A quadrilateral in the magnetic field B = 1.2

The vertices are (0, 0), (4, 0), (9, 1) and (3, 3). Bound the lowest eigenvalue λ₁ of the continuum (−i∇ − A)², with curl A = B and hard walls.

Bounds, including that on |A|, are rounded outwards (lower ones down, upper ones up). Percentages come from the printed bounds.

The flux is 1.2×14/2π = 2.67 quanta. Take A = B(−0.8y + 1.1, 0.2x − 0.6).

corner | A/B | squared
(0, 0) | (1.1, −0.6) | 1.57
(4, 0) | (1.1, 0.2) | 1.25
(9, 1) | (0.3, 1.2) | 1.53
(3, 3) | (−1.3, 0) | 1.69

So |A| ≤ 1.3B, and by the triangle inequality no √λₙ moves faster than 1.3 per unit of B. If the bound so carried for level n exceeds Ritz value n − 1, Lehmann–Goerisch restores tight lower bounds below n. Each step thus spends at least one level. At B = 0, where Lehmann–Goerisch starts the chain from Liu's bound on a higher level, 2.0076 ≤ λ₁ ≤ 2.0077. Each row carries one bound to the next field, checks it against the Ritz value below it, and encloses λ₁ there.

at the old B | new B | carried bound | Ritz | λ₁
λ₁₇ ≥ 20.80 | 0.09 | (√20.80 − 0.117)² ≥ 19.74 | λ₁₆ ≤ 19.41 | 2.008 to 2.009
λ₁₅ ≥ 18.98 | 0.19 | (√18.98 − 0.13)² ≥ 17.86 | λ₁₄ ≤ 17.67 | 2.013 to 2.014
λ₁₄ ≥ 17.53 | 0.28 | (√17.53 − 0.117)² ≥ 16.56 | λ₁₃ ≤ 16.39 | 2.019 to 2.021
λ₁₃ ≥ 16.26 | 0.32 | (√16.26 − 0.052)² ≥ 15.84 | λ₁₂ ≤ 15.71 | 2.023 to 2.024
λ₁₂ ≥ 15.57 | 0.48 | (√15.57 − 0.208)² ≥ 13.97 | λ₁₁ ≤ 13.84 | 2.043 to 2.044
λ₁₁ ≥ 13.75 | 0.52 | (√13.75 − 0.052)² ≥ 13.36 | λ₁₀ ≤ 13.28 | 2.050 to 2.051
λ₁₀ ≥ 13.21 | 0.59 | (√13.21 − 0.091)² ≥ 12.55 | λ₉ ≤ 12.45 | 2.062 to 2.063
λ₉ ≥ 12.40 | 0.75 | (√12.40 − 0.208)² ≥ 10.97 | λ₈ ≤ 10.90 | 2.095 to 2.096
λ₈ ≥ 10.86 | 0.85 | (√10.86 − 0.13)² ≥ 10.02 | λ₇ ≤ 9.967 | 2.120 to 2.121
λ₇ ≥ 9.938 | 1.02 | (√9.938 − 0.221)² ≥ 8.593 | λ₆ ≤ 8.557 | 2.169 to 2.170
λ₆ ≥ 8.534 | 1.17 | (√8.534 − 0.195)² ≥ 7.432 | λ₅ ≤ 7.398 | 2.219 to 2.220
λ₅ ≥ 7.379 | 1.2 | (√7.379 − 0.039)² ≥ 7.168 | λ₄ ≤ 6.463 | 2.23003 to 2.23007

After 12 steps with 551 quintic functions (1.9 s), 2.23003 ≤ λ₁ ≤ 2.23007, a width of 0.018% of the magnetic shift, which is about 2.23007 − 2.0076 = 0.22247. Also 3.526 ≤ λ₂ ≤ 3.527 and 4.980 ≤ λ₃ ≤ 4.981. The Landau bound λ₁ ≥ B reaches 54% of λ₁, and the diamagnetic bound, which is the field-free 2.0076, reaches 90%. Uncertified, the field-free state has the position covariance C ≈ [0.627, 0.013; 0.013, 0.223], so its shift B² det C/tr C ≈ 0.237 in the best linear gauge is 1.07 times the true one.